Which types of cubic operator raise the lower bound

Example 1: methoxyamine, in the valence orbitals of 6-31G

Methoxyamine (CH₅NO, SMILES CON). Its nuclei are fixed at these points, in Å:
C 0.204 −1.177 0
O −0.563 0.006 0
N 0.293 1.154 0
H4 −0.522 −1.987 0
H5 0.834 −1.238 −0.892
H6 0.834 −1.238 0.892
H7 0.038 1.696 −0.824
H8 0.038 1.696 0.824
We keep 20 electrons in 17 localized RHF/6-31G valence orbitals, freeze 6 core electrons and leave out everything beyond the span of the intrinsic atomic orbitals (built on a minimal ANO-RCC basis). Filled in Hartree–Fock: 1 = σ(C–O), 2 = σ(C–H4), 3 = σ(C–H5), 4 = σ(C–H6), 5 = sp(O), 6 = p(O), 7 = σ(O–N), 8 = sp(N), 9 = σ(N–H7), 10 = σ(N–H8). Empty: 11 = σ*(C–O), 12 = σ*(C–H4), 13 = σ*(C–H5), 14 = σ*(C–H6), 15 = σ*(O–N), 16 = σ*(N–H7), 17 = σ*(N–H8).

H is the Hamiltonian in these orbitals, defined by its integrals rounded to doubles, and E₀ is its lowest singlet energy, in this finite basis and not the continuum. Energies are in millihartree, measured from the Hartree–Fock energy, rounded to −169.93114 hartree. Hartree–Fock means the solution that our iterations reach, which need not be the lowest. Bounds are proved, rounding errors included, and other numbers are only computed. The bounds are rounded outwards, and the windows between them come from the printed numbers, as do percentages. A solve can stop short of its optimum, usually by under 0.1 millihartree, so two solves of the same program can differ slightly.

A lower bound L comes from a semidefinite program that writes H − L as a sum of squares, plus terms that vanish at this electron number and spin. The P, Q and G conditions supply the squares O†O in which O is a sum of terms a_p a_q (P), of terms a†_p a†_q (Q), or of terms a†_p a_q and a constant (G). The T2′ condition supplies (C + u)†(C + u) + (C + v)(C + v)†, whose three-body parts cancel. Here C is a sum of cubic terms a†_p a_q a_r, and u and v are sums of single annihilators. We use the doublet part of T2′, in which C has spin ½ and is a sum of terms E_pq a_r, where E_pq = a†_p↑ a_q↑ + a†_p↓ a_q↓. The dual program minimizes the energy over one- and two-electron density matrices that give the vanishing terms a zero mean and no allowed square a negative one. No real state need have these relaxed density matrices. A square's mean is a quadratic form in its coefficients, so each condition says that this form's matrix has no negative eigenvalue. To write it, we normal-order the terms with respect to Hartree–Fock, and count distinct products of spin-orbital operators as orthonormal.

An upper bound comes from a trial state, for which we try two or more choices of orbitals and starting point, suggested by a rough solve with T2′, and keep the most promising. Apart from the bound, we compute the state's second-order perturbation correction, from a random sample of its terms if there are too many to sum.

A selected-CI trial state of about 1 million determinants in localized orbitals gives E₀ ≤ −179.1, and second-order perturbation theory would lower its energy by 0.04. P, Q and G give E₀ ≥ −225.9, so the window between the bounds is 46.8 wide.

The whole T2′ matrix has rows for 17³ = 4913 index triples pqr. It gives E₀ ≥ −180.4, a window of 1.3. We now build it up by type, with u and v ranging over all orbitals. We sort the orbitals into classes: b = 2–4, 9, 10 (filled bonds to H); B = 12–14, 16, 17 (empty antibonds to H); f = 1, 5–8 (other filled); e = 11, 15 (other empty). A pattern such as e†be stands for the terms a†_p a_q a_r with p in e, one of q and r in b and the other in e, and ∗ is any orbital. Each round tries adding each of several patterns, and keeps the one that gains most. We stop after 11 rounds, or sooner if we have 94% of the whole matrix's gain or fewer than three candidates.

Before trying a change, we find the lowest and the fifth-lowest eigenvalue of the enlarged T2′ matrix at the present relaxed density matrices, in thousandths. A negative eigenvalue is a violation, and any above −0.05 is shown as 0.

We consider the patterns with at most one ∗. A round's candidates are those that hold under 45% of all triples and would add something, counting as one any that would add the same triples. If that makes 20 or more, we cut them down to those that would add at least 10% to our triples, or at least 2% of all triples. If there are more than twelve candidates, we make a quick estimate of the lowest eigenvalue with each, and try the seven with the lowest estimates, and four others at random.

Round 1. We try 11 of the 66 candidates.
pattern | new triples | lowest eigenvalue | fifth
b†b∗ | 725 | −5.9 | −4.4
b†B∗ | 725 | −8.0 | −4.4
B†b∗ | 725 | −7.5 | −3.5
B†B∗ | 725 | −4.8 | −3.6
f†bB | 250 | −1.7 | −1.0
f†Be | 100 | 0 | 0
f†ee | 20 | −0.3 | 0
e†e∗ | 128 | −3.1 | 0
∗†bb | 425 | −5.8 | −1.7
∗†bB | 850 | −4.9 | −4.6
∗†BB | 425 | −4.7 | −2.0
Gains (here and below, from the unrounded bounds), largest first: ∗†bB 5.2, b†B∗ 4.9, B†b∗ 4.0, B†B∗ 3.0, b†b∗ 2.9, ∗†BB 1.7, ∗†bb 1.3, f†bB 0.22, e†e∗ 0.07, f†ee 0.02, f†Be 0.00.
We add ∗†bB, which makes 850 triples and gives E₀ ≥ −220.7, a window of 41.6.

Round 2, with ∗†bB. We try 11 of the 50 candidates.
pattern | new triples | lowest eigenvalue | fifth
b†bb | 125 | −1.8 | −1.5
b†BB | 125 | −9.1 | −3.6
b†Be | 100 | −6.0 | −2.1
b†B∗ | 475 | −10.8 | −5.7
b†e∗ | 320 | −7.2 | −2.4
B†bb | 125 | −8.4 | −4.5
B†b∗ | 475 | −10.8 | −5.2
B†f∗ | 725 | −5.5 | −3.2
f†be | 100 | −2.2 | −1.1
∗†bb | 425 | −9.0 | −5.7
∗†BB | 425 | −10.2 | −4.8
Gains, largest first: ∗†BB 7.1, ∗†bb 6.7, b†B∗ 6.3, B†b∗ 5.7, b†e∗ 5.1, B†f∗ 4.5, b†BB 2.9, B†bb 2.8, b†Be 2.7, f†be 1.5, b†bb 1.2.
We add ∗†BB, which makes 1275 triples and gives E₀ ≥ −213.6, a window of 34.5.

Round 3, with ∗†bB and ∗†BB. We try 11 of the 46 candidates.
pattern | new triples | lowest eigenvalue | fifth
b†e∗ | 320 | −5.0 | −2.0
B†e∗ | 320 | −1.8 | −1.1
f†b∗ | 475 | −5.2 | −3.5
f†fe | 100 | −4.4 | −1.4
f†f∗ | 725 | −5.6 | −4.7
f†e∗ | 320 | −6.7 | −2.7
e†bf | 100 | −1.9 | −0.7
e†b∗ | 190 | −4.4 | −2.2
e†e∗ | 128 | −5.9 | −2.3
∗†bf | 850 | −5.5 | −3.9
∗†fe | 340 | −5.0 | −2.6
Gains, largest first: f†e∗ 10.2, f†f∗ 7.2, ∗†bf 6.3, b†e∗ 5.8, f†b∗ 4.9, e†b∗ 4.4, ∗†fe 4.1, e†e∗ 3.5, f†fe 2.3, B†e∗ 2.2, e†bf 1.6.
We add f†e∗, which makes 1595 triples and gives E₀ ≥ −203.4, a window of 24.3.

Round 4, with ∗†bB, ∗†BB and f†e∗. We try 11 of the 41 candidates.
pattern | new triples | lowest eigenvalue | fifth
b†bb | 125 | −1.8 | −1.0
b†Be | 100 | −4.3 | −1.7
b†B∗ | 350 | −4.7 | −2.0
b†e∗ | 320 | −5.9 | −2.4
f†bf | 250 | −3.2 | −1.7
f†ff | 125 | −1.3 | −0.5
f†f∗ | 625 | −3.8 | −2.7
e†B∗ | 140 | −1.2 | −0.6
∗†bf | 850 | −3.6 | −3.0
∗†Bf | 850 | −3.6 | −2.2
∗†Be | 240 | −4.7 | −1.9
Gains, largest first: b†e∗ 12.0, ∗†Be 8.4, b†B∗ 8.3, b†Be 7.1, ∗†bf 5.7, ∗†Bf 4.9, f†f∗ 4.1, b†bb 2.4, f†bf 1.8, e†B∗ 1.3, f†ff 0.74.
We add b†e∗, which makes 1915 triples and gives E₀ ≥ −191.4, a window of 12.3.

Round 5, with ∗†bB, ∗†BB, f†e∗ and b†e∗. We try 11 of the 36 candidates.
pattern | new triples | lowest eigenvalue | fifth
b†bf | 250 | −2.1 | −0.6
b†Bf | 250 | −1.8 | −1.0
B†B∗ | 350 | −3.2 | −1.3
B†ff | 125 | −0.7 | −0.1
f†b∗ | 375 | −3.7 | −2.2
f†f∗ | 625 | −4.3 | −2.9
e†f∗ | 290 | −4.1 | −1.6
e†e∗ | 128 | −4.3 | −2.7
∗†bf | 850 | −3.9 | −2.7
∗†Bf | 850 | −3.9 | −2.4
∗†ff | 425 | −4.0 | −1.4
Gains, largest first: ∗†Bf 3.9, f†f∗ 3.5, e†e∗ 3.4, ∗†bf 3.0, e†f∗ 2.7, B†B∗ 2.2, f†b∗ 2.0, ∗†ff 2.0, b†bf 1.2, b†Bf 1.2, B†ff 0.25.
We add ∗†Bf, which makes 2765 triples and gives E₀ ≥ −187.5, a window of 8.4.

Round 6, with ∗†bB, ∗†BB, f†e∗, b†e∗ and ∗†Bf. We try 11 of the 29 candidates.
pattern | new triples | lowest eigenvalue | fifth
b†bf | 250 | −1.5 | −0.3
b†b∗ | 375 | −1.7 | −0.4
b†f∗ | 375 | −1.7 | −0.4
B†be | 100 | −0.2 | 0
B†ff | 125 | −0.5 | −0.1
f†bf | 250 | −0.8 | −0.5
e†f∗ | 190 | −2.3 | −0.7
e†e∗ | 128 | −3.3 | −1.5
∗†bb | 425 | −0.7 | −0.4
∗†bf | 850 | −1.8 | −0.7
∗†ff | 425 | −1.6 | −0.7
Gains, largest first: e†e∗ 2.4, ∗†bf 2.1, e†f∗ 1.5, ∗†ff 1.3, ∗†bb 1.2, b†b∗ 1.1, b†f∗ 1.1, b†bf 0.89, f†bf 0.71, B†ff 0.20, B†be 0.11.
We add e†e∗, which makes 2893 triples and gives E₀ ≥ −185.1, a window of 6.0.

Round 7, with ∗†bB, ∗†BB, f†e∗, b†e∗, ∗†Bf and e†e∗. We try 11 of the 25 candidates.
pattern | new triples | lowest eigenvalue | fifth
b†bf | 250 | −1.2 | −0.2
b†b∗ | 375 | −1.3 | −0.3
b†ff | 125 | −0.1 | 0
b†f∗ | 375 | −1.3 | −0.2
B†bb | 125 | −0.4 | −0.2
B†fe | 100 | 0 | 0
f†bf | 250 | −0.5 | −0.3
f†ff | 125 | −0.9 | −0.4
f†f∗ | 375 | −1.1 | −0.5
∗†bf | 850 | −1.4 | −0.5
∗†ff | 425 | −1.1 | −0.7
Gains, largest first: ∗†bf 1.5, ∗†ff 1.3, f†f∗ 0.97, b†b∗ 0.77, b†f∗ 0.72, f†ff 0.70, b†bf 0.61, B†bb 0.45, f†bf 0.37, b†ff 0.12, B†fe 0.06.
We add ∗†bf, which makes 3743 triples and gives E₀ ≥ −183.6, a window of 4.5.

Round 8, with ∗†bB, ∗†BB, f†e∗, b†e∗, ∗†Bf, e†e∗ and ∗†bf. We try 11 of the 17 candidates.
pattern | new triples | lowest eigenvalue | fifth
B†bb | 125 | −0.5 | −0.2
B†be | 100 | 0 | 0
B†b∗ | 225 | −0.5 | −0.2
B†Be | 100 | −0.5 | −0.2
B†f∗ | 225 | −0.4 | −0.1
B†ee | 20 | −0.1 | 0
B†e∗ | 320 | −0.5 | −0.2
f†ff | 125 | −0.7 | −0.3
e†ff | 50 | −0.5 | −0.1
∗†bb | 425 | −0.7 | −0.3
∗†ff | 425 | −1.0 | −0.6
Gains, largest first: ∗†ff 1.2, ∗†bb 1.2, B†e∗ 1.0, B†Be 0.77, B†b∗ 0.75, B†bb 0.69, f†ff 0.42, e†ff 0.38, B†f∗ 0.25, B†ee 0.14, B†be 0.05.
We add ∗†ff, which makes 4168 triples and gives E₀ ≥ −182.4, a window of 3.3.

So 85% of the triples gain 43.5 of the possible 45.5, or 96%.

Example 2: methoxyamine with its C–O–N–H7 dihedral at 150°, in the valence orbitals of 6-31G

The definitions and methods carry over from above, with every symbol now referring to this example.

Methoxyamine (CH₅NO, SMILES CON), turned about its O–N bond so that the dihedral C–O–N–H7 is 150° (from 123°). Its nuclei are fixed at these points, in Å:
C −0.183 0.204 1.135
O 0.057 −0.593 −0.003
N 0.258 0.232 −1.156
H4 −0.322 −0.5 1.952
H5 0.669 0.858 1.344
H6 −1.082 0.813 1.006
H7 −0.073 −0.311 −1.952
H8 −0.362 1.032 −1.041
We keep 20 electrons in 17 localized RHF/6-31G valence orbitals, freeze 6 core electrons and leave out everything beyond the span of the intrinsic atomic orbitals (built on a minimal ANO-RCC basis). Filled in Hartree–Fock: 1 = σ(C–O), 2 = σ(C–H4), 3 = σ(C–H5), 4 = σ(C–H6), 5 = sp(O), 6 = p(O), 7 = σ(O–N), 8 = sp(N), 9 = σ(N–H7), 10 = σ(N–H8). Empty: 11 = σ*(C–O), 12 = σ*(C–H4), 13 = σ*(C–H5), 14 = σ*(C–H6), 15 = σ*(O–N), 16 = σ*(N–H7), 17 = σ*(N–H8).

Energies are in millihartree, measured from the Hartree–Fock energy, rounded to −169.91951 hartree.

A selected-CI trial state of about 1 million determinants in localized orbitals gives E₀ ≤ −180.3, and second-order perturbation theory would lower its energy by 0.05. P, Q and G give E₀ ≥ −228.6, so the window between the bounds is 48.3 wide.

The whole T2′ matrix has rows for 17³ = 4913 index triples pqr. It gives E₀ ≥ −181.7, a window of 1.4. We now build it up by type, with u and v ranging over all orbitals. We sort the orbitals into classes: b = 2–4, 9, 10 (filled bonds to H); B = 12–14, 16, 17 (empty antibonds to H); f = 1, 5–8 (other filled); e = 11, 15 (other empty). Each round tries adding each of several patterns, and keeps the one that gains most per new triple.

We consider the patterns with at most one ∗. If there are more than twelve candidates, we make a quick estimate of the lowest eigenvalue with each, and try the seven with the lowest ratio of that to (new triples)^0.6, and four others at random.

Round 1. We try 11 of the 66 candidates.
pattern | new triples | lowest eigenvalue | fifth
b†bf | 250 | −0.8 | −0.3
b†b∗ | 725 | −5.7 | −4.1
b†B∗ | 725 | −8.6 | −4.6
b†ee | 20 | 0 | 0
B†bb | 125 | −2.5 | 0
B†b∗ | 725 | −7.7 | −3.5
B†Be | 100 | −1.2 | 0
f†fe | 100 | −2.7 | 0
e†fe | 40 | −2.2 | 0
e†e∗ | 128 | −2.9 | 0
∗†bb | 425 | −6.0 | −1.7
Gains (here and below, from the unrounded bounds), largest first: b†B∗ 5.2, B†b∗ 4.2, b†b∗ 3.0, ∗†bb 1.3, B†bb 0.25, f†fe 0.13, e†e∗ 0.08, e†fe 0.04, b†bf 0.02, B†Be 0.02, b†ee 0.01.
We add b†B∗, which makes 725 triples and gives E₀ ≥ −223.4, a window of 43.1.

Round 2, with b†B∗. We try 11 of the 50 candidates.
pattern | new triples | lowest eigenvalue | fifth
b†bb | 125 | −5.0 | −1.7
b†be | 100 | −4.3 | −2.6
B†bb | 125 | −5.4 | −3.1
B†f∗ | 725 | −5.8 | −4.2
f†fe | 100 | −4.3 | −1.6
f†f∗ | 725 | −6.1 | −5.2
f†e∗ | 320 | −14.0 | −4.5
e†f∗ | 290 | −8.3 | −3.3
e†e∗ | 128 | −8.3 | −3.1
∗†bf | 850 | −6.8 | −5.1
∗†Be | 240 | −4.6 | −3.2
Gains, largest first: f†e∗ 14.0, f†f∗ 9.0, ∗†bf 7.4, e†f∗ 7.1, B†f∗ 5.9, ∗†Be 5.1, e†e∗ 4.7, f†fe 3.0, B†bb 2.1, b†bb 1.7, b†be 1.5.
We add f†e∗, which makes 1045 triples and gives E₀ ≥ −209.4, a window of 29.1.

Round 3, with b†B∗ and f†e∗. We try 11 of the 46 candidates.
pattern | new triples | lowest eigenvalue | fifth
b†bb | 125 | −3.4 | −1.5
b†e∗ | 220 | −5.3 | −2.2
B†bf | 250 | −1.8 | −0.9
B†Bf | 250 | −3.2 | −0.9
B†Be | 100 | −3.1 | −1.4
B†fe | 100 | −1.6 | −0.7
B†e∗ | 320 | −4.0 | −2.6
f†BB | 125 | −4.2 | −1.1
e†bB | 100 | −3.1 | −2.0
e†e∗ | 128 | −4.6 | −2.8
∗†Be | 140 | −3.4 | −1.9
Gains, largest first: b†e∗ 6.2, e†e∗ 4.7, f†BB 4.3, B†e∗ 3.9, b†bb 2.6, B†Bf 1.9, B†bf 1.8, ∗†Be 1.7, e†bB 1.5, B†Be 1.1, B†fe 0.80.
We add e†e∗, which makes 1173 triples and gives E₀ ≥ −204.7, a window of 24.4.

Round 4, with b†B∗, f†e∗ and e†e∗. We try 11 of the 44 candidates.
pattern | new triples | lowest eigenvalue | fifth
b†bb | 125 | −2.7 | −1.0
b†fe | 100 | −2.2 | −1.2
B†bb | 125 | −2.6 | −0.7
B†bB | 250 | −2.8 | −1.6
B†BB | 125 | −2.7 | −1.6
f†bb | 125 | −1.5 | −0.6
f†bB | 250 | −2.2 | −1.4
f†BB | 125 | −3.5 | −1.0
e†bB | 100 | −2.1 | −1.1
∗†be | 200 | −1.8 | −0.8
∗†BB | 300 | −4.0 | −2.5
Gains, largest first: ∗†BB 8.5, f†BB 4.8, B†bB 3.1, B†BB 2.7, b†bb 1.8, f†bb 1.7, B†bb 1.4, f†bB 1.4, b†fe 1.2, ∗†be 1.2, e†bB 1.1.
We add f†BB, which makes 1298 triples and gives E₀ ≥ −199.9, a window of 19.6.

Round 5, with b†B∗, f†e∗, e†e∗ and f†BB. We try 11 of the 43 candidates.
pattern | new triples | lowest eigenvalue | fifth
b†bb | 125 | −2.7 | −1.3
b†fe | 100 | −1.6 | −0.9
B†bb | 125 | −2.3 | −0.6
B†bB | 250 | −3.0 | −1.9
B†bf | 250 | −0.6 | −0.3
B†BB | 125 | −2.5 | −1.6
B†Bf | 250 | −1.1 | −0.7
f†b∗ | 625 | −2.3 | −1.6
e†bB | 100 | −1.9 | −1.2
∗†bb | 425 | −3.0 | −2.2
∗†BB | 175 | −2.6 | −1.8
Gains, largest first: ∗†bb 3.9, ∗†BB 3.7, B†bB 2.6, B†BB 2.5, f†b∗ 2.4, b†bb 2.2, B†bb 1.3, e†bB 0.91, b†fe 0.88, B†Bf 0.79, B†bf 0.67.
We add ∗†BB, which makes 1473 triples and gives E₀ ≥ −196.1, a window of 15.8.

Round 6, with b†B∗, f†e∗, e†e∗, f†BB and ∗†BB. We try 11 of the 41 candidates.
pattern | new triples | lowest eigenvalue | fifth
b†fe | 100 | −1.4 | −0.8
b†f∗ | 475 | −2.1 | −1.5
b†e∗ | 220 | −2.3 | −1.4
B†bb | 125 | −1.7 | −0.6
B†Be | 100 | −1.2 | −0.6
B†ff | 125 | −1.0 | 0
B†fe | 100 | −0.3 | −0.1
f†f∗ | 625 | −2.4 | −1.7
e†bB | 100 | −2.0 | −1.3
e†b∗ | 250 | −2.2 | −1.6
e†B∗ | 200 | −2.1 | −1.4
Gains, largest first: b†e∗ 5.4, b†f∗ 3.8, f†f∗ 2.9, e†b∗ 2.5, e†B∗ 1.3, B†bb 1.1, B†Be 0.84, e†bB 0.83, b†fe 0.80, B†fe 0.51, B†ff 0.39.
We add b†e∗, which makes 1693 triples and gives E₀ ≥ −190.8, a window of 10.5.

Round 7, with b†B∗, f†e∗, e†e∗, f†BB, ∗†BB and b†e∗. We try 11 of the 36 candidates.
pattern | new triples | lowest eigenvalue | fifth
b†bb | 125 | −1.7 | −0.9
B†bb | 125 | −2.0 | −0.6
B†bB | 250 | −2.0 | −0.9
B†bf | 250 | −0.7 | −0.3
B†Bf | 250 | −0.9 | −0.4
B†Be | 100 | −1.8 | −0.8
B†fe | 100 | −0.1 | −0.1
e†bB | 100 | −1.9 | −0.8
e†b∗ | 250 | −2.1 | −1.0
e†B∗ | 200 | −2.1 | −1.2
e†f∗ | 250 | −1.2 | −0.7
Gains, largest first: B†Be 1.4, e†f∗ 1.3, B†bB 1.2, e†b∗ 1.2, e†B∗ 1.1, B†bb 0.72, B†bf 0.70, B†Bf 0.64, e†bB 0.60, b†bb 0.32, B†fe 0.24.
We add B†Be, which makes 1793 triples and gives E₀ ≥ −189.4, a window of 9.1.

Round 8, with b†B∗, f†e∗, e†e∗, f†BB, ∗†BB, b†e∗ and B†Be. We try 11 of the 35 candidates.
pattern | new triples | lowest eigenvalue | fifth
b†bb | 125 | −1.5 | −0.9
B†bb | 125 | −1.7 | −0.6
B†bB | 250 | −1.8 | −0.7
B†bf | 250 | −0.8 | −0.3
B†ff | 125 | −1.1 | −0.1
f†ff | 125 | −0.8 | −0.5
e†bB | 100 | −1.4 | −0.4
e†bf | 100 | −0.4 | −0.1
e†b∗ | 250 | −1.8 | −0.5
e†B∗ | 200 | −1.6 | −0.5
∗†ff | 425 | −1.8 | −0.9
Gains, largest first: ∗†ff 2.4, B†bB 1.1, f†ff 1.0, e†b∗ 0.99, B†bf 0.81, B†bb 0.75, e†B∗ 0.70, B†ff 0.58, e†bB 0.40, e†bf 0.35, b†bb 0.28.
We add f†ff, which makes 1918 triples and gives E₀ ≥ −188.3, a window of 8.0.

Round 9, with b†B∗, f†e∗, e†e∗, f†BB, ∗†BB, b†e∗, B†Be and f†ff. We try 11 of the 34 candidates.
pattern | new triples | lowest eigenvalue | fifth
b†bb | 125 | −1.5 | −0.9
b†b∗ | 375 | −1.8 | −1.1
B†bb | 125 | −1.7 | −0.6
B†bB | 250 | −1.8 | −0.7
f†Bf | 250 | −1.3 | −0.8
f†f∗ | 500 | −1.5 | −1.1
e†bB | 100 | −0.8 | −0.3
e†b∗ | 250 | −1.2 | −0.4
e†f∗ | 250 | −0.9 | −0.4
∗†bb | 425 | −1.9 | −1.4
∗†bf | 850 | −1.6 | −1.1
Gains, largest first: ∗†bf 1.9, f†f∗ 1.5, e†f∗ 1.3, ∗†bb 1.3, B†bB 1.1, f†Bf 1.1, e†b∗ 0.91, B†bb 0.81, b†b∗ 0.78, e†bB 0.33, b†bb 0.28.
We add B†bb, which makes 2043 triples and gives E₀ ≥ −187.5, a window of 7.2.

Round 10, with b†B∗, f†e∗, e†e∗, f†BB, ∗†BB, b†e∗, B†Be, f†ff and B†bb. We try 11 of the 33 candidates.
pattern | new triples | lowest eigenvalue | fifth
B†B∗ | 500 | −1.1 | −0.4
B†ff | 125 | −0.9 | −0.1
B†fe | 100 | −0.1 | 0
f†bB | 250 | −1.1 | −0.6
f†b∗ | 625 | −1.2 | −0.8
f†Bf | 250 | −1.2 | −0.6
e†bB | 100 | −0.8 | −0.3
e†b∗ | 250 | −1.1 | −0.4
e†B∗ | 200 | −1.0 | −0.4
∗†bB | 600 | −1.2 | −0.8
∗†ff | 300 | −1.3 | −0.4
Gains, largest first: ∗†bB 1.5, ∗†ff 1.4, B†B∗ 1.3, f†b∗ 1.1, f†Bf 1.1, e†b∗ 0.87, f†bB 0.54, e†B∗ 0.54, B†ff 0.52, e†bB 0.25, B†fe 0.19.
We add ∗†ff, which makes 2343 triples and gives E₀ ≥ −186.1, a window of 5.8.

Round 11, with b†B∗, f†e∗, e†e∗, f†BB, ∗†BB, b†e∗, B†Be, f†ff, B†bb and ∗†ff. We try 11 of the 29 candidates.
pattern | new triples | lowest eigenvalue | fifth
B†bf | 250 | −1.0 | −0.5
B†Bf | 250 | −0.8 | −0.1
f†bb | 125 | −0.3 | −0.1
f†Bf | 250 | −0.9 | −0.5
f†B∗ | 500 | −1.3 | −0.7
e†bB | 100 | −1.0 | −0.3
e†bf | 100 | −0.5 | −0.1
e†b∗ | 250 | −1.5 | −0.4
e†Bf | 100 | −0.3 | 0
e†B∗ | 200 | −1.2 | −0.4
∗†bB | 600 | −1.1 | −0.4
Gains, largest first: f†B∗ 1.3, ∗†bB 1.2, B†bf 1.0, e†b∗ 0.96, f†Bf 0.94, e†bf 0.46, e†B∗ 0.44, B†Bf 0.35, e†bB 0.23, e†Bf 0.21, f†bb 0.11.
We add e†bf, which makes 2443 triples and gives E₀ ≥ −185.6, a window of 5.3.

So 50% of the triples gain 43.0 of the possible 46.9, or 92%.

Example 3: the molecule C₃H₃NO (SMILES C=C=NC=O), in the valence orbitals of 6-31G

The definitions and methods carry over from above, with every symbol now referring to this example.

The molecule C₃H₃NO (SMILES C=C=NC=O, with its heavy atoms numbered from the left). Its nuclei are fixed at these points, in Å:
C1 −0.098 −0.193 −2.37
C2 0.059 0.042 −1.11
N 0.269 0.332 0.04
C4 −0.093 0.37 1.333
O −0.052 −0.556 2.097
H6 0.063 −1.177 −2.769
H7 −0.407 0.579 −3.049
H8 −0.333 1.407 1.639
We keep 26 electrons in 23 localized RHF/6-31G valence orbitals, freeze 10 core electrons and leave out everything beyond the span of the intrinsic atomic orbitals (built on a minimal ANO-RCC basis). Filled in Hartree–Fock: 1 = σ(C1–C2), 2 = π(C1–C2), 3 = σ(C1–H6), 4 = σ(C1–H7), 5 = σ(C2–N), 6 = π(C2–N), 7 = sp(N), 8 = σ(N–C4), 9 = σ(C4–O), 10 = π(C4–O), 11 = σ(C4–H8), 12 = sp(O), 13 = p(O). Empty: 14 = σ*(C1–C2), 15 = π*(C1–C2), 16 = σ*(C1–H6), 17 = σ*(C1–H7), 18 = σ*(C2–N), 19 = π*(C2–N), 20 = σ*(N–C4), 21 = σ*(C4–O), 22 = π*(C4–O), 23 = σ*(C4–H8).

Energies are in millihartree, measured from the Hartree–Fock energy, rounded to −244.47441 hartree.

A selected-CI trial state of about 1 million determinants in localized orbitals gives E₀ ≤ −315.5, and second-order perturbation theory would lower its energy by 1.7. P, Q and G give E₀ ≥ −427.3, so the window between the bounds is 111.8 wide.

The whole T2′ matrix has rows for 23³ = 12167 index triples pqr. It gives E₀ ≥ −321.7, a window of 6.2. We now build it up by type, with u and v ranging over all orbitals. We sort the orbitals into classes: c = 2, 6, 10, 15, 19, 22 (most correlated, with an occupation in the trial state more than 0.04 from Hartree–Fock's); f = 1, 3–5, 7–9, 11–13 (other filled); e = 14, 16–18, 20, 21, 23 (other empty). A pattern such as e†ce stands for the terms a†_p a_q a_r with p in e, one of q and r in c and the other in e, and ∗ is any orbital. Each round tries adding each of several patterns, and keeps the one that gains most per new triple.

We consider the patterns with a class for every index and, since their lowest eigenvalues all look small beside the whole matrix's gain, also those with two ∗. If there are more than twelve candidates, we make a quick estimate of the lowest eigenvalue with each, and try the seven with the lowest ratio of that to (new triples)^0.6, and four others at random.

Round 1. We try 11 of the 21 candidates.
pattern | new triples | lowest eigenvalue | fifth
c†cc | 216 | −6.0 | −2.1
c†ce | 504 | −1.8 | 0
c†fe | 840 | −4.3 | −2.9
f†ce | 840 | 0 | 0
f†ff | 1000 | −2.9 | −1.6
f†fe | 1400 | −6.1 | −4.0
f†ee | 490 | −3.3 | 0
e†cf | 840 | 0 | 0
c†∗∗ | 3174 | −24.4 | −15.2
f†∗∗ | 5290 | −20.8 | −15.1
e†∗∗ | 3703 | −13.8 | −9.5
Gains (here and below, from the unrounded bounds), largest first: f†∗∗ 29.9, c†∗∗ 23.2, e†∗∗ 16.4, f†fe 5.9, c†fe 0.82, f†ee 0.79, f†ff 0.13, c†cc 0.11, c†ce 0.05, f†ce 0.00, e†cf 0.00.
We add c†∗∗, which makes 3174 triples and gives E₀ ≥ −404.1, a window of 88.6.

Round 2, with c†∗∗. We try 11 of the 14 candidates.
pattern | new triples | lowest eigenvalue | fifth
f†cc | 360 | −5.0 | −1.7
f†cf | 1200 | −5.0 | −3.0
f†ff | 1000 | −7.6 | −5.5
f†ee | 490 | −9.2 | −6.2
e†cc | 252 | −3.8 | −0.8
e†cf | 840 | −7.3 | −1.4
e†ce | 588 | −3.0 | −1.7
e†ff | 700 | −13.6 | −8.4
e†fe | 980 | −6.1 | −5.6
e†ee | 343 | −6.9 | −5.0
e†∗∗ | 3703 | −22.8 | −16.0
Gains, largest first: e†∗∗ 55.1, e†ff 27.4, e†fe 16.0, f†ee 15.0, f†ff 11.3, e†ee 11.0, f†cf 6.9, e†cf 4.7, f†cc 3.7, e†ce 3.0, e†cc 2.0.
We add e†ff, which makes 3874 triples and gives E₀ ≥ −376.7, a window of 61.2.

Round 3, with c†∗∗ and e†ff. We try 11 of the 13 candidates.
pattern | new triples | lowest eigenvalue | fifth
f†cc | 360 | −4.8 | −1.4
f†cf | 1200 | −5.4 | −2.9
f†ff | 1000 | −6.2 | −4.6
f†fe | 1400 | −8.7 | −5.8
f†ee | 490 | −6.3 | −2.7
e†cc | 252 | −5.3 | −0.9
e†cf | 840 | −6.8 | −4.0
e†ce | 588 | −2.5 | −0.9
e†ee | 343 | −7.5 | −5.1
f†∗∗ | 5290 | −15.7 | −12.8
e†∗∗ | 3003 | −15.9 | −11.2
Gains, largest first: f†∗∗ 43.1, e†∗∗ 27.7, f†fe 13.2, f†ff 9.9, e†cf 9.6, f†ee 7.2, f†cf 6.0, e†ee 5.6, f†cc 3.8, e†cc 3.6, e†ce 1.9.
We add e†ee, which makes 4217 triples and gives E₀ ≥ −371.1, a window of 55.6.

Round 4, with c†∗∗, e†ff and e†ee.
pattern | new triples | lowest eigenvalue | fifth
f†cc | 360 | −4.3 | −1.4
f†cf | 1200 | −5.0 | −2.8
f†ce | 840 | −4.3 | −1.3
f†ff | 1000 | −4.7 | −3.5
f†fe | 1400 | −4.3 | −3.8
f†ee | 490 | −6.0 | −2.8
e†cc | 252 | −3.1 | −0.5
e†cf | 840 | −6.7 | −2.4
e†ce | 588 | −2.5 | −0.4
e†fe | 980 | −4.2 | −2.7
f†∗∗ | 5290 | −12.4 | −9.7
e†∗∗ | 2660 | −8.6 | −5.4
Gains, largest first: f†∗∗ 41.1, e†∗∗ 22.1, f†fe 11.1, f†ff 9.3, e†fe 9.0, e†cf 8.5, f†ee 8.2, f†cf 6.2, f†cc 3.6, f†ce 3.6, e†cc 2.5, e†ce 1.9.
We add f†ee, which makes 4707 triples and gives E₀ ≥ −362.8, a window of 47.3.

Round 5, with c†∗∗, e†ff, e†ee and f†ee.
pattern | new triples | lowest eigenvalue | fifth
f†cc | 360 | −4.8 | −1.3
f†cf | 1200 | −4.6 | −2.0
f†ce | 840 | −4.7 | −2.1
f†ff | 1000 | −3.5 | −2.2
f†fe | 1400 | −3.9 | −3.2
e†cc | 252 | −3.1 | −0.6
e†cf | 840 | −5.4 | −1.7
e†ce | 588 | −1.6 | −0.5
e†fe | 980 | −2.7 | −1.6
f†∗∗ | 4800 | −10.2 | −7.9
e†∗∗ | 2660 | −7.1 | −4.4
Gains, largest first: f†∗∗ 32.9, e†∗∗ 17.9, f†fe 9.4, f†ce 7.4, f†ff 7.4, e†cf 7.4, f†cc 6.5, e†fe 5.5, f†cf 5.0, e†cc 3.0, e†ce 1.5.
We add f†cc, which makes 5067 triples and gives E₀ ≥ −356.3, a window of 40.8.

Round 6, with c†∗∗, e†ff, e†ee, f†ee and f†cc.
pattern | new triples | lowest eigenvalue | fifth
f†cf | 1200 | −3.4 | −1.9
f†ce | 840 | −5.7 | −2.5
f†ff | 1000 | −2.4 | −1.8
f†fe | 1400 | −3.7 | −2.8
e†cc | 252 | −3.0 | −0.6
e†cf | 840 | −5.0 | −1.4
e†ce | 588 | −1.3 | −0.4
e†fe | 980 | −2.7 | −1.6
f†∗∗ | 4440 | −8.5 | −5.9
e†∗∗ | 2660 | −6.5 | −4.0
Gains, largest first: f†∗∗ 26.4, e†∗∗ 16.5, f†ce 12.3, f†fe 9.0, e†cf 6.7, e†fe 5.8, f†ff 5.2, f†cf 4.3, e†cc 2.5, e†ce 1.3.
We add f†ce, which makes 5907 triples and gives E₀ ≥ −344.0, a window of 28.5.

Round 7, with c†∗∗, e†ff, e†ee, f†ee, f†cc and f†ce.
pattern | new triples | lowest eigenvalue | fifth
f†cf | 1200 | −3.3 | −1.5
f†ff | 1000 | −2.3 | −1.6
f†fe | 1400 | −3.8 | −2.8
e†cc | 252 | −1.5 | −0.5
e†cf | 840 | −2.7 | −0.6
e†ce | 588 | −0.8 | −0.3
e†fe | 980 | −2.4 | −1.4
f†∗∗ | 3600 | −5.2 | −4.1
e†∗∗ | 2660 | −3.6 | −2.3
Gains, largest first: f†∗∗ 14.1, e†∗∗ 9.8, f†fe 8.7, f†ff 4.5, e†fe 4.2, f†cf 3.2, e†cf 2.8, e†cc 1.7, e†ce 0.91.
We add e†cc, which makes 6159 triples and gives E₀ ≥ −342.3, a window of 26.8.

Round 8, with c†∗∗, e†ff, e†ee, f†ee, f†cc, f†ce and e†cc.
pattern | new triples | lowest eigenvalue | fifth
f†cf | 1200 | −3.2 | −1.6
f†ff | 1000 | −2.3 | −1.5
f†fe | 1400 | −3.7 | −2.7
e†cf | 840 | −2.8 | −0.7
e†ce | 588 | −0.6 | −0.2
e†fe | 980 | −2.3 | −1.4
f†∗∗ | 3600 | −5.1 | −4.0
e†∗∗ | 2408 | −3.3 | −1.8
Gains, largest first: f†∗∗ 14.0, f†fe 8.8, e†∗∗ 8.1, f†ff 4.4, e†fe 4.3, f†cf 3.1, e†cf 2.9, e†ce 0.70.
We add f†fe, which makes 7559 triples and gives E₀ ≥ −333.5, a window of 18.0.

Round 9, with c†∗∗, e†ff, e†ee, f†ee, f†cc, f†ce, e†cc and f†fe.
pattern | new triples | lowest eigenvalue | fifth
f†cf | 1200 | −3.1 | −1.5
f†ff | 1000 | −2.1 | −0.5
e†cf | 840 | −2.2 | −0.5
e†ce | 588 | −0.6 | −0.2
e†fe | 980 | −0.5 | −0.3
f†∗∗ | 2200 | −3.5 | −2.2
e†∗∗ | 2408 | −2.7 | −0.9
Gains, largest first: f†∗∗ 5.2, e†∗∗ 4.7, f†cf 4.1, e†cf 2.5, f†ff 1.8, e†fe 1.4, e†ce 0.90.
We add f†cf, which makes 8759 triples and gives E₀ ≥ −329.3, a window of 13.8.

Round 10, with c†∗∗, e†ff, e†ee, f†ee, f†cc, f†ce, e†cc, f†fe and f†cf.
pattern | new triples | lowest eigenvalue | fifth
f†ff | 1000 | −0.6 | −0.4
e†cf | 840 | −1.6 | −0.5
e†ce | 588 | −1.6 | −0.6
e†fe | 980 | −0.5 | −0.3
e†∗∗ | 2408 | −2.3 | −1.2
Gains, largest first: e†∗∗ 6.1, e†cf 2.4, e†ce 2.2, e†fe 1.2, f†ff 1.0.
We add e†ce, which makes 9347 triples and gives E₀ ≥ −327.1, a window of 11.6.

So 77% of the triples gain 100.2 of the possible 105.6, or 95%.